Diamagnetism and the Landau bound combined

(a) A particle in the plane has H = Π² + V, where Π = p − A and ħ = 2m = 1. The field curl A is B = 8r², and V = r²/2 + r. Enclose its lowest energy E₀ over all angular momenta.
(b) As in (a), with V = r² + r.
(c) As in (a), with V = 3r² + r.

Bounds are rounded outwards (lower ones down, upper ones up). Gaps and percentages come from the rounded numbers as printed.

(a) As [Π₁, Π₂] = iB, Π² − B is a square. By the diamagnetic inequality also Π² ≥ div W − W² for any radial field W, with div W = W′ + W/r. Mixing them in shares θ and 1 − θ gives H ≥ U = V + θB + (1 − θ)(div W − W²).

θ = 1 has U = 17r²/2 + r, and so E₀ ≥ 0.

θ = 0 with W = r/2 + 1/2 has
  U = r²/2 + r + (−r²/4 − r/2 + 3/4 + 1/(2r)) = r²/4 + r/2 + 3/4 + 1/(2r)
  r(U − 7/4) = r³/4 + r²/2 − r + 1/2 = (1/2)(r − 1)² + r³/4 ≥ 0
so E₀ ≥ 7/4 = 1.75.

θ = 1/2 with W = 3r + 1/4 has
  U = r²/2 + r + (1/2)·8r² + (1/2)(−9r² − 3r/2 + 95/16 + 1/(4r)) = r/4 + 95/32 + 1/(8r)
  r(U − 317/96) = r²/4 − r/3 + 1/8 = (1/4)(r − 2/3)² + 1/72 ≥ 0
so E₀ ≥ 317/96 > 3.30.

Upper bound. Take A azimuthal, of size 2r³. Radial states see the potential 4r⁶ + r²/2 + r. The state ψ = e^(−a²r²/2) has ⟨rⁿ⁺²⟩/⟨rⁿ⟩ = (n + 2)/(2a²) and ⟨r⟩ = √π/(2a), and kinetic energy a². So ⟨H⟩ = a² + 24/a⁶ + 1/(2a²) + √π/(2a), which has a minimum near a = 1.74, and a = 5/3 gives E₀ ≤ 25/9 + 17496/15625 + 9/50 + 3√π/10 < 4.61.

So 3.30 ≤ E₀ ≤ 4.61, a gap of 35% of ⟨Π²⟩ (3.70). Numerically (uncertified) E₀ ≈ 4.420. On the same scale the lower bounds 0.00, 1.75 and 3.30 miss it by 119%, 72% and 30%, and the upper by 5.1%.

(b) θ = 1 has U = 9r² + r, and so E₀ ≥ 0.

θ = 0 with W = r + 1/4 has
  U = r² + r + (−r² − r/2 + 31/16 + 1/(4r)) = r/2 + 31/16 + 1/(4r)
  r(U − 21/8) = r²/2 − 11r/16 + 1/4 = (1/2)(r − 11/16)² + 7/512 ≥ 0
so E₀ ≥ 21/8 > 2.62.

θ = 1/3 with W = 9r/4 + 1/4 has
  U = r² + r + (1/3)·8r² + (2/3)(−81r²/16 − 9r/8 + 71/16 + 1/(4r)) = 7r²/24 + r/4 + 71/24 + 1/(6r)
  r(U − 329/96) = 7r³/24 + r²/4 − 15r/32 + 1/6 = (r − 1/2)²(7r/24 + 13/24) + 1/32 ≥ 0
so E₀ ≥ 329/96 > 3.42.

Upper bound. Take A azimuthal, of size 2r³. Radial states see the potential 4r⁶ + r² + r. The state ψ = e^(−a²r²/2) has ⟨rⁿ⁺²⟩/⟨rⁿ⟩ = (n + 2)/(2a²) and ⟨r⟩ = √π/(2a), and kinetic energy a². So ⟨H⟩ = a² + 24/a⁶ + 1/a² + √π/(2a), which has a minimum near a = 1.75, and a = 5/3 gives E₀ ≤ 25/9 + 17496/15625 + 9/25 + 3√π/10 < 4.79.

So 3.42 ≤ E₀ ≤ 4.79, a gap of 37% of ⟨Π²⟩ (3.71). Numerically (uncertified) E₀ ≈ 4.597. On the same scale the lower bounds 0.00, 2.62 and 3.42 miss it by 124%, 53% and 32%, and the upper by 5.2%.

(c) θ = 1 has U = 11r² + r, and so E₀ ≥ 0.

θ = 0 with W = 5r/3 + 1/6 has
  U = 3r² + r + (−25r²/9 − 5r/9 + 119/36 + 1/(6r)) = 2r²/9 + 4r/9 + 119/36 + 1/(6r)
  r(U − 47/12) = 2r³/9 + 4r²/9 − 11r/18 + 1/6 = (r − 1/2)²(2r/9 + 2/3) ≥ 0
so E₀ ≥ 47/12 > 3.91.

θ = 1/4 with W = 5r/2 + 1/6 has
  U = 3r² + r + (1/4)·8r² + (3/4)(−25r²/4 − 5r/6 + 179/36 + 1/(6r)) = 5r²/16 + 3r/8 + 179/48 + 1/(8r)
  r(U − 25/6) = 5r³/16 + 3r²/8 − 7r/16 + 1/8 = (r − 1/3)²(5r/16 + 89/168) + (3/56)(r − 10/9)² ≥ 0
so E₀ ≥ 25/6 > 4.16.

Upper bound. Take A azimuthal, of size 2r³. Radial states see the potential 4r⁶ + 3r² + r. The state ψ = e^(−a²r²/2) has ⟨rⁿ⁺²⟩/⟨rⁿ⟩ = (n + 2)/(2a²) and ⟨r⟩ = √π/(2a), and kinetic energy a². So ⟨H⟩ = a² + 24/a⁶ + 3/a² + √π/(2a), which has a minimum near a = 1.80, and a = 7/4 gives E₀ ≤ 49/16 + 98304/117649 + 48/49 + 2√π/7 < 5.39.

So 4.16 ≤ E₀ ≤ 5.39, a gap of 32% of ⟨Π²⟩ (3.79). Numerically (uncertified) E₀ ≈ 5.270. On the same scale the lower bounds 0.00, 3.91 and 4.16 miss it by 139%, 36% and 29%, and the upper by 3.2%.